Ground-state bootstrap of three planar rotors with antiferromagnetic coupling

The angles φⱼ have period 2π, and nⱼ = −i ∂/∂φⱼ has no cut-off. H = n₁² + n₂² + n₃² + V, with
  V = 3 cos(φ₁ − φ₃) + 3 cos(φ₁ − φ₂) − 2 cos 2φ₂ + 3 cos(φ₂ − φ₃).
Bound the ground energy E₀ on both sides.

Bounds are rounded outwards (lower ones down, upper ones up). Gaps and growth factors come from the printed numbers.

The ground state is invariant under (φ₁, φ₂, φ₃) → (−φ₁, −φ₂, −φ₃), (φ₁, φ₂, φ₃) → (φ₁ + π, φ₂ + π, φ₃ + π) and (φ₁, φ₃) → (φ₃, φ₁). For an angle θ, write i[H, θ] = 2κm with [θ, m] = i, and V′ = i[m, V]. The stationarity of m sin tθ is the recursion 2κt⟨m cos tθ m⟩ = ⟨V′ sin tθ⟩ − ½κt³⟨cos tθ⟩. For instance, at t = 1:
  θ = φ₁ − φ₃: κ = 2, m = 0.5n₁ − 0.5n₃, V′ = −3 sin(φ₁ − φ₃) − 1.5 sin(φ₁ − φ₂) − 1.5 sin(φ₂ − φ₃)
    ⟨m cos θ m⟩ = (−6 − 4⟨cos(φ₁ − φ₃)⟩ − 3⟨cos(φ₁ − φ₂)⟩ − 3⟨cos(φ₂ − φ₃)⟩ + 6⟨cos(2φ₁ − 2φ₃)⟩ + 3⟨cos(2φ₁ − φ₂ − φ₃)⟩ + 3⟨cos(φ₁ + φ₂ − 2φ₃)⟩)/16
  θ = φ₁ − φ₂: κ = 2, m = 0.5n₁ − 0.5n₂, V′ = −1.5 sin(φ₁ − φ₃) − 3 sin(φ₁ − φ₂) − 2 sin 2φ₂ + 1.5 sin(φ₂ − φ₃)
    ⟨m cos θ m⟩ = (−6 + 4⟨cos(φ₁ + φ₂)⟩ − 3⟨cos(φ₁ − φ₃)⟩ − 4⟨cos(φ₁ − φ₂)⟩ − 3⟨cos(φ₂ − φ₃)⟩ + 3⟨cos(2φ₁ − φ₂ − φ₃)⟩ + 6⟨cos(2φ₁ − 2φ₂)⟩ + 3⟨cos(φ₁ − 2φ₂ + φ₃)⟩ − 4⟨cos(φ₁ − 3φ₂)⟩)/16

For a real periodic F, H is the local energy ε = (H exp F)/exp F plus a positive form in the operators ∂ⱼ − ∂ⱼF. Take
  F = −0.5 cos(φ₁ − φ₃) − 0.6 cos(φ₁ − φ₂) + 0.3 cos 2φ₂ − 0.6 cos(φ₂ − φ₃)
  ∂₁F = 0.5 sin(φ₁ − φ₃) + 0.6 sin(φ₁ − φ₂)
  ∂₂F = −0.6 sin(φ₁ − φ₂) − 0.6 sin 2φ₂ + 0.6 sin(φ₂ − φ₃)
  ∂₃F = −0.5 sin(φ₁ − φ₃) − 0.6 sin(φ₂ − φ₃)
  ε = −1.15 + 0.36 cos(φ₁ + φ₂) + 1.64 cos(φ₁ − φ₃) + 1.5 cos(φ₁ − φ₂) − 0.8 cos 2φ₂ + 0.36 cos(φ₂ + φ₃) + 1.5 cos(φ₂ − φ₃) + 0.25 cos(2φ₁ − 2φ₃) + 0.3 cos(2φ₁ − φ₂ − φ₃) + 0.36 cos(2φ₁ − 2φ₂) + 0.3 cos(φ₁ + φ₂ − 2φ₃) + 0.36 cos(φ₁ − 2φ₂ + φ₃) − 0.36 cos(φ₁ − 3φ₂) + 0.18 cos 4φ₂ − 0.36 cos(3φ₂ − φ₃) + 0.36 cos(2φ₂ − 2φ₃)
A sum of squares proves ε ≥ −3.73, so E₀ ≥ −3.73.

At level L, an operator O combines products of up to L of V's exponentials, and of up to L − 1 with one nⱼ. Every state has ⟨O†O⟩ ≥ 0, and the ground state is stationary and has ⟨O†[H, O]⟩ ≥ 0 too. The least and greatest ⟨H⟩ that they allow bound E₀, by exactly checked semidefinite duals. The gap is from the lower bound to the best trial energy, relative to the energy gained from V, −E₀ ≈ 2.76.

L | operators | lower, from ⟨O†O⟩ alone | lower | upper | gap | seconds
1 | 12 | −3.61 | −3.25 | none | 0.18 | 0.1
2 | 62 | −2.839 | −2.794 | 0.51 | 0.012 | 1

Trial states give E₀ ≤ −2.22 (a product state) and E₀ ≤ −2.760 (all |nⱼ| ≤ 9). With constraints left out at level 2:

restriction | lower | distance from the best trial energy grows by
only multiples of one term's angle | −2.828 | ×2.0
⟨O†[H, O]⟩ ≥ 0 only at level 1, stationarity kept | −2.829 | ×2.0
no product of two exponentials | −2.89 | ×3.8
no new operator uses φ₁ − φ₂ or φ₂ − φ₃ | −2.96 | ×5.9
no new operator uses 2φ₂ | −2.92 | ×4.7

The constraints bound other means too. The last two columns are uncertified.

mean of | certified at level 2, with ⟨H⟩ ≤ the trial energy | an optimum of ⟨O†O⟩ ≥ 0 at level 1 | product state
cos(φ₁ − φ₂) | [−0.428, −0.330] | −0.41 | −0.38
cos(φ₁ − φ₃) | [−0.36, −0.16] | −0.35 | −0.20
cos 2φ₂ | [0.42, 0.55] | 0.56 | 0.59
n₁² | [0.249, 0.338] | 0.27 | 0.46
n₁n₂ | [−0.138, −0.079] | −0.061 | 0 within 10⁻⁴

The harmonic approximation min V + ½Σω, with min V ≈ −6.5 and ω ≈ 1.45, 3.00, 4.79, gives −1.88, which is provably too high.